Four spinless fermions in a quartic double well, in one dimension

Four spinless fermions (ħ = m = 1) move in the continuum on the whole line, in the potential v(x) = 0.1x⁴ − 0.4x². They have the Rydberg-dressed repulsion w(r) = 1/[1 + (r/2)⁶]. E is the lowest level, and E′ the second level.

Bounds, including those on v and orbital energies, are rounded outwards (lower ones down, upper ones up). Tabulated gaps come from the printed numbers.

Cutting the line at ±5 with Neumann conditions can only lower E, and v ≥ 52.500 outside. With one, two, three or four particles out there, their repulsion dropped and the rest bounded as below, the energy is at least 3.083 + 52.500 = 55.583, 0.718 + 2 × 52.500 = 105.718, −0.024 + 3 × 52.500 = 157.476 or 4 × 52.500 = 210.000. So a lower bound for |x| < 5 holds on the whole line, up to 55.583.

Inside the cuts, orbitals 1 to 6 have energies of at least −0.024, 0.376, 1.256, 2.260, 3.417, 4.692. Dropping w gives E ≥ −0.024 + 0.376 + 1.256 + 2.260 = 3.868.

A preliminary trial state gives E ≤ 6.89. Bazley's inequality w ≥ P[P(w + c)⁻¹P]⁻¹P − c holds for any projection P and shift c > 0. If P keeps the orbital products with energy under the cutoff 6.89 + 6c, all others stay at or above 6.89, and a finite matrix gives the bound. Projected singly, the pairs in the orbitals (1,2,3,4), even or odd under exchange, would trade means for harmonic means:
pair | number | ⟨w⟩ | 1/⟨1/(w + 0.2)⟩ − 0.2
(1,2) odd | 1 | 0.680 − 0.241 ≈ 0.439 | 0.263
(1,3) odd | 1 | 0.676 − 0.039 ≈ 0.637 | 0.456
(1,4) odd | 1 | 0.628 + 0.034 ≈ 0.662 | 0.407
(2,3) odd | 1 | 0.623 − 0.132 ≈ 0.491 | 0.214
(2,4) odd | 1 | 0.591 − 0.059 ≈ 0.532 | 0.278
(3,4) odd | 1 | 0.575 − 0.181 ≈ 0.394 | 0.174
First order is about 3.868 + 0.439 + 0.637 + 0.662 + 0.491 + 0.532 + 0.394 ≈ 7.023. The cutoff 8.09 keeps eight states and gives 6.828. The best trial state's main configurations in the first eight orbitals have these uncertified weights.
orbitals | energy | in that matrix's lowest state | in the best trial state
(1,2,3,4) | −0.024 + 0.376 + 1.256 + 2.260 = 3.868 | 0.9410 | 0.9420
(1,2,4,5) | −0.024 + 0.376 + 2.260 + 3.417 = 6.029 | 0.0402 | 0.0410
(1,2,3,6) | −0.024 + 0.376 + 1.256 + 4.692 = 6.300 | 0.0188 | 0.0165
all others | – | under 0.0005 | 0.0005

Rayleigh–Ritz with walls at ±5 gives upper bounds, and gaps are relative to w's effect, 3.02.
c | cutoff | Neumann states | lower | upper | gap | time
0.2 | 8.09 | 8 | 6.828 | 6.888 | 2.0% | 30 ms
0.7 | 11.09 | 24 | 6.873 | 6.886 | 0.43% | 40 ms
1.5 | 15.89 | 79 | 6.8832 | 6.8848 | 0.053% | 50 ms
3 | 24.89 | 321 | 6.88444 | 6.88457 | 0.0043% | 0.10 s
5 | 36.89 | 1067 | 6.884540 | 6.884553 | 0.00043% | 0.61 s
So 6.884540 ≤ E ≤ 6.884553. Even without w, the enclosures of the orbital energies would leave a gap of 5.7×10⁻⁶. The trial state has ⟨Σw⟩ ≈ 2.88 and largest natural occupations 1.000, 1.000, 0.999, 0.999.

The same method encloses the other states.
state | bound without w (inside the cuts) | main orbitals and weight | lower | upper | minus E
second level | 5.025 | (1,2,3,5), 94% | 8.124667 | 8.124681 | [1.240114, 1.240141]
third level | 6.029 | (1,2,4,5), 79% | 9.058213 | 9.058230 | [2.173660, 2.173690]

Other repulsions give:
w | E | E′ − E
0.1/[1 + (r/2)⁶] | [4.18450, 4.18452] | [1.16583, 1.16587]
0.25/[1 + (r/2)⁶] | [4.65002, 4.65005] | [1.17887, 1.17892]
0.5/[1 + (r/2)⁶] | [5.41158, 5.41164] | [1.19992, 1.20003]
1.5/[1 + (r/2)⁶] | [8.29638, 8.29659] | [1.27806, 1.27849]